Ground-state bootstrap of two coupled Kerr oscillators with three-photon driving

Bosonic modes a and b have, with no cut-off on the number of quanta,
  H = a†²a² + 0.25(a†³ + a³) + b†²b² − b†b − 0.25(b†³ + b³) + 0.25a†b†ab.
Bound its lowest eigenvalue E₀ on both sides.

Bounds, including derived ones, are rounded outwards (lower ones down, upper ones up). Widths, growth factors and percentages come from the printed numbers, and keep two significant digits.

H conserves b†b modulo 3. Means are taken in a ground state, averaged over all phase rotations that fix H and complex conjugation, so they are real. The equations of motion are
  [a, H] = 2a†a² + 0.25b†ab + 0.75a†²
  [b, H] = 0.25a†ab + 2b†b² − 0.75b†² − b
Stationarity, ⟨[O, H]⟩ = 0, gives
  O = a³: 6⟨a†a⁴⟩ + 0.75⟨b†a³b⟩ + 2.25⟨a†²a²⟩ + 6⟨a³⟩ + 4.5⟨a†a⟩ + 1.5 = 0
  O = b³: 0.75⟨a†ab³⟩ + 6⟨b†b⁴⟩ − 2.25⟨b†²b²⟩ + 3⟨b³⟩ − 4.5⟨b†b⟩ − 1.5 = 0
No operator lowers the ground energy, so ⟨O†[H, O]⟩ ≥ 0:
  O = a: −2⟨a†²a²⟩ − 0.25⟨a†b†ab⟩ − 0.75⟨a³⟩ ≥ 0
  O = a†: 2⟨a†²a²⟩ + 0.25⟨a†b†ab⟩ + 0.75⟨a³⟩ + 4⟨a†a⟩ + 0.25⟨b†b⟩ ≥ 0
  O = b: −0.25⟨a†b†ab⟩ − 2⟨b†²b²⟩ + 0.75⟨b³⟩ + ⟨b†b⟩ ≥ 0
  O = b†: 0.25⟨a†b†ab⟩ + 2⟨b†²b²⟩ − 0.75⟨b³⟩ + 0.25⟨a†a⟩ + 3⟨b†b⟩ − 1 ≥ 0
  O = a†a: −2.25⟨a³⟩ ≥ 0
  O = a†b: 1.75⟨a†²b†a²b⟩ − 1.75⟨a†b†²ab²⟩ + 0.75⟨b†a³b⟩ + 0.75⟨a†ab³⟩ + 4.5⟨a†b†ab⟩ − 1.75⟨b†²b²⟩ + 0.75⟨b³⟩ + ⟨b†b⟩ ≥ 0

A product of two consecutive integers is nonnegative, so it may be subtracted:
  H − 0.0005(a†a − 1)(a†a − 2) − 0.54(b†b − 1)(b†b − 2) − 0.00088(b†b − 2)(b†b − 3) − 0.031(a†a + b†b − 1)(a†a + b†b − 2) − 0.00077(a†a + b†b − 2)(a†a + b†b − 3) = 0.96773a†²a² + 0.18646a†b†ab + 0.42735b†²b² + 0.25(a†³ + a³) − 0.25(b†³ + b³) + 0.06608a†a + 0.1486b†b − 1.1529
This equals −1.36758 + 0.18646(a†b†)(ab) + Σ v†Gv, where the positive pivots of G's Gaussian elimination show that it is a sum of squares:
  v = (a², a†), G = [0.96773, 0.25; 0.25, 0.06608], pivots ≈ 0.97, 0.0015
    v†Gv = 0.96773a†²a² + 0.25(a†³ + a³) + 0.06608a†a + 0.06608
  v = (b², b†), G = [0.42735, −0.25; −0.25, 0.1486], pivots ≈ 0.43, 0.0023
    v†Gv = 0.42735b†²b² − 0.25(b†³ + b³) + 0.1486b†b + 0.1486
So E₀ ≥ −1.36758. With squares only, the optimum has ⟨(b†b − 1)(b†b − 2)⟩ = −0.25, which no whole number of quanta allows. Imposing the sign of such products, near the mean numbers that diagonalization gives for the Kerr modes and their total, closes 51% of its distance from the best upper bound found below.

By themselves, squares O†O with O above degree 2 add nothing, since their leading terms can't cancel. They count in the rows that impose both ⟨O†O⟩ ≥ 0 and ⟨O†[H, O]⟩ ≥ 0, which do not use the products. The table has the least and greatest ⟨H⟩ that the constraints allow, for all O up to a degree, from exactly checked semidefinite duals. The width between them is relative to 0.708, the best upper bound's gain over the best coherent state, whose energy is about −0.519.

constraints | free moments | lower | upper | width | seconds
squares only | 7 | −1.492 | none | — | 0.07
squares and such products | 7 | −1.358 | none | — | 0.09
both, degree 2 | 11 | −1.492 | −0.244 | 1.8 | 0.2
both, degree 3 | 26 | −1.2369 | −0.405 | 1.2 | 0.3
both, degree 4 | 46 | −1.2272002 | −0.914 | 0.44 | 0.7
both, degree 5 | 65 | −1.227198787 | −1.2271923 | 9.2×10⁻⁶ | 2

A trial state with 30 oscillator states a mode gives E₀ ≤ −1.227198786. With constraints left out at degree 5, and a looser tolerance that alone can cost up to 8×10⁻⁹, each bound's distance from the opposite end of the best interval, [−1.227198787, −1.227198786], grows by the factor in brackets:

restriction | lower | upper
O above degree 2 only annihilates | −1.365 (×1.4×10⁸) | −0.322 (×1.4×10⁵)
O above degree 2 has at most one creation operator | −1.2284 (×1.2×10⁶) | −0.856 (×57000)
no O above degree 2 mixes modes | −1.252 (×2.5×10⁷) | −0.343 (×1.4×10⁵)
⟨O†[H, O]⟩ ≥ 0 only to degree 4, stationarity kept | −1.227198797 (×11) | −1.2261 (×170)
⟨O†O⟩ only to degree 4 | −1.22719890 (×110) | −1.227165 (×5.2)

With ⟨H⟩ at most the trial state's energy, the constraints bound other means, beside uncertified values.

mean of | certified at degree 5 | an optimum with squares only
a†a | [0.02597, 0.02598] | 0.025
b†b | [1.05794, 1.05795] | 1.52
a†²a² | [0.05315, 0.05316] | 0.052
a†b†ab | [0.02712, 0.02713] | 0.021

The best coherent state, rounded to a = 0 and b = 0.9, gives E₀ ≤ −0.518. On the Fock states |0, 1⟩, |0, 4⟩, |0, 7⟩, |3, 1⟩, |3, 4⟩,
  H = [−1, −0.5√6, 0, 0.25√6, 0; −0.5√6, 8, −0.25√210, 0, 0.25√6; 0, −0.25√210, 35, 0, 0; 0.25√6, 0, 0, 5.75, −0.5√6; 0, 0.25√6, 0, −0.5√6, 17],
and the vector (1, 0.14, 0.01, −0.09, −0.01) gives E₀ ≤ −1.2244. The ratio ⟨a†²a²⟩/⟨a†a⟩² is in [78.745, 78.821], so the quanta are bunched. The covariance of a†a and b†b is negative, in [−0.000366, −0.000344].